Three proposed lower bounds for masses 1, 1 and ∞ and charges −1, −1 and 5/4

In the 3D continuum (ħ = 1), three particles with masses 1, 1 and ∞ and charges −1, −1 and 5/4 have
H = p₁²/2 + p₂²/2 + 1/r₁₂ − 5/(4r₁₃) − 5/(4r₂₃).
E is the bottom of the spectrum, with particle 3 fixed, with no exchange symmetry imposed.
Test these claims.
(a) 1/r₁₂ ≥ 1/(r₁₃ + r₂₃) ≥ (1/r₁₃ + 1/r₂₃)/4 lowers both attractions by 1/4, so E ≥ −1·1²/2 − 1²/2.
(b) Particle 1 has at least −25/32, and screens particle 2's attraction from 5/4 to 1/4, so E ≥ −25/32 − 1·(1/4)²/2.
(c) The state exp(−5r₁₃/4 − 5r₂₃/4) minimizes the rest of H, and any change to it costs energy, so adding its repulsion gives E ≥ −25/16 + 25/32.

Final and intermediate bounds are rounded outwards (lower ones down, upper ones up) unless marked otherwise, with their coefficients rounded in the safe direction. The gap comes from the printed bounds.

1. A trial state. Any state's mean energy bounds E from above. Put r₁₂ = x + y, r₁₃ = x + z, r₂₃ = y + z, with volume r₁₂r₁₃r₂₃ dx dy dz. For the weight exp(−αx − βy − γz), let Π = αβγ. In units of 1/Π³, the overlap (the integral of 1) is 2(α + β + γ)(αβ + αγ + βγ) − 4Π, and the integral of 1/r₁₂ is 2α²β² + (α + β + γ)Π. By parts, ψ = e^(−F) has ⟨p²⟩ = ⟨∇²F⟩/2. Between two exponentials with exponents a, b and a′, b′ at a particle, its p² gives (a + b)(a′ + b′) − (ab′ + a′b)(1 − cos θ), with θ the angle there, and the integral of 1 − cos θ₁ is 4α²(β + γ). Take ψ = φ + χ, with φ = exp(r₁₂ − 5r₁₃ − 3r₂₃) and χ = exp(r₁₂ − 3r₁₃ − 5r₂₃).
φ² has (α, β, γ) = (8, 4, 16), Π = 512 and overlap 2·28·224 − 4·512 = 10496. 1/r₁₂ gives 2·32² + 14336 = 16384, 1/r₁₃ gives 2·128² + 14336 = 47104 and 1/r₂₃ gives 2·64² + 14336 = 22528.
Then p₁² gives −16384 + 5·47104 = 219136 and p₂² gives −16384 + 3·22528 = 51200. The kinetic energy is (1/2)·219136 + (1/2)·51200 = 135168 and the net attraction is −16384 + (5/4)·47104 + (5/4)·22528 = 70656.
φχ has (α, β, γ) = (6, 6, 16), Π = 576 and overlap 2·28·228 − 4·576 = 10464. 1/r₁₂ gives 2·36² + 16128 = 18720, 1/r₁₃ gives 2·96² + 16128 = 34560 and 1/r₂₃ gives 2·96² + 16128 = 34560. The three 1 − cos θ give 3168, 3168 and 12288.
Then p₁² gives 8·10464 + 8·3168 = 109056 and p₂² gives 8·10464 + 8·3168 = 109056. The kinetic energy is (1/2)·109056 + (1/2)·109056 = 109056 and the net attraction is −18720 + (5/4)·34560 + (5/4)·34560 = 67680.
χ² mirrors φ², so φχ counts with the relative weight (8/9)³ = 512/729. The sums are about 17845.2 for the norm, 211762 for the kinetic energy and 118190 for the attraction.
Multiplying the exponents by λ gives ⟨H⟩ ≤ 11.87λ² − 6.623λ. At λ ≈ 0.2790, E ≤ −6.623²/(4·11.87) ≤ −0.923.

2. A bound that holds. Without 1/r₁₂ the ground state is exp(−5r₁₃/4 − 5r₂₃/4), at −25/32 − 25/32 = −25/16, and the next level is 75/128 higher. The bare ground state has ⟨r₁₂⟩ = 35/(16·(5/4)) = 7/4, so by Cauchy–Schwarz 1/r₁₂ is at least 1/(7/4) times its projector. That lifts this one state and leaves the next level where it is.
E ≥ −25/16 + min(1/(7/4), 75/128) = −111/112 ≥ −0.992.

3. The claims.
(a) comes to −1. That's true, as E ≥ −0.992, but the argument fails. The second inequality is reversed: at the radii 4/5 and 8/5 its sides are 0.417 and 0.469.
(b) comes to −0.813 (rounded down), and is false: the trial state lies at least 0.11 below it. By Newton's theorem 1/r₂₃ is the most that a spherical cloud can repel, so this is an upper bound.
(c) comes to −0.782 (rounded down), and is false: the trial state lies at least 0.141 below it. A small change costs only at second order, and lowers the repulsion at first order. First-order perturbation theory is an upper bound.

Result: −0.992 ≤ E ≤ −0.923. The gap is 7.5% of the trial state's total binding, 0.923.